A one-dimensional complex ABC with contact forces

The real line holds one particle A of mass 1 and charge −1, one particle B of mass 4 and charge −1 and one particle C of mass 2 and charge 6. H = Σpᵢ²/2mᵢ + Σgᵢⱼδ(xᵢ − xⱼ) over three pairs (ħ = 1), with the charges' products g(AB) = 1, g(AC) = −6 and g(BC) = −6. Is ABC stable, and where is the bottom E of its spectrum?

Decimal bounds, including those on the margin of stability, are rounded outwards (lower ones down, upper ones up). Percentages come from the printed bounds.

A pair of reduced mass μ has the cusp exp(−κ|x|), with κ = −μg: κ(AB) = −1 × 4/5 = −4/5, κ(AC) = 6 × 2/3 = 4 and κ(BC) = 6 × 4/3 = 8. So AC is bound at −½ × 4 × 6 = −12 and BC is bound at −½ × 8 × 6 = −24.

Hall–Post: the internal kinetic energy is the sum of the pairs' relative ones with weights (mᵢ + mⱼ)/7, and each weight divides that pair's energy. Dropping the AB repulsion leaves E ≥ −12/(3/7) − 24/(6/7) = −56.

Barta: E is at least the least Hψ/ψ of any positive ψ. The product ψ of the three cusps cancels every δ, and decays in each gap at the rate a = Σκ of the pairs spanning it. With vᵢ = −∂ᵢ ln ψ/mᵢ, the three orderings up to reflection have
ordering | a | v | Hψ/ψ = −Σ½mv² | probability
ABC | 16/5, 12 | −16/5, −11/5, 6 | −128/25 − 242/25 − 36 = −254/5 | 9/28
ACB | 16/5, 36/5 | −16/5, −2, 9/5 | −128/25 − 4 − 162/25 = −78/5 | 15/28
BAC | 36/5, 12 | −9/5, −24/5, 6 | −162/25 − 288/25 − 36 = −54 | 1/7
The least value, in BAC, proves E ≥ −54. The probabilities go as 1/Πa, and averaging gives E ≤ −162/5 = −32.4000.

The v need not be a gradient. Squaring ∂ᵢ + mᵢvᵢ proves E ≥ −max Σ½mv² whenever the separation speeds of two neighbours, before and after their exchange, add up to at least −2g: −2 for AB, 12 for AC and 12 for BC. The optimum rounds to this, with v reversed and negated in mirror images.
ordering | v | Σ½mv²
ABC | −2.83, −1.8, 5 | 35.48445
ACB | −5.47, −2.56, 2.64 | 35.45325
BAC | −1.3, −4.33, 4.76 | 35.41205
In ABC, for instance, AB has 1.03 − 3.03 = −2 with BAC and BC has 6.8 + 5.2 = 12 with ACB. Hence E ≥ −35.48445.

For an upper bound, let the rate in a gap depend freely on the two groups that it separates: a = 4 for A–BC, 8.5 for B–AC and 11 for C–AB.
ordering | probability | v | Σ½mv² | contacts Σga
ABC | 0.3617 | −4, −1.75, 5.5 | 44.38 | 4 − 66 = −62
ACB | 0.4681 | −4, −2.25, 2.125 | 22.09 | −24 − 51 = −75
BAC | 0.1702 | −2.125, −2.5, 5.5 | 42.41 | 8.5 − 66 = −57.5
The unrounded entries give E ≤ −33.7087, and sums of 3, 8 and 24 such functions give −33.9823, −34.2446 and −34.2903 (0.60 s).

Against E ≤ −34.2903, relative gaps are 63% for Hall–Post, 57% for Barta and 3.4% for the unrounded v, whose bound is −35.4568 (6 ms). Dropping the AB repulsion lowers that to −38.033. Uncertified, the optimum's multipliers (and the trial state) give probability 0.380 (0.438) to ACB, 0.402 (0.383) to ABC and 0.218 (0.179) to BAC, while ⟨δ⟩ is 2.27 (2.73) for AB, 4.15 (3.89) for AC and 8.04 (8.00) for BC.

Thresholds are −24 for A + BC, −12 for B + AC and 0 for C + AB. So ABC is stable, by at least 10.2903 and at most 11.4568, against A + BC.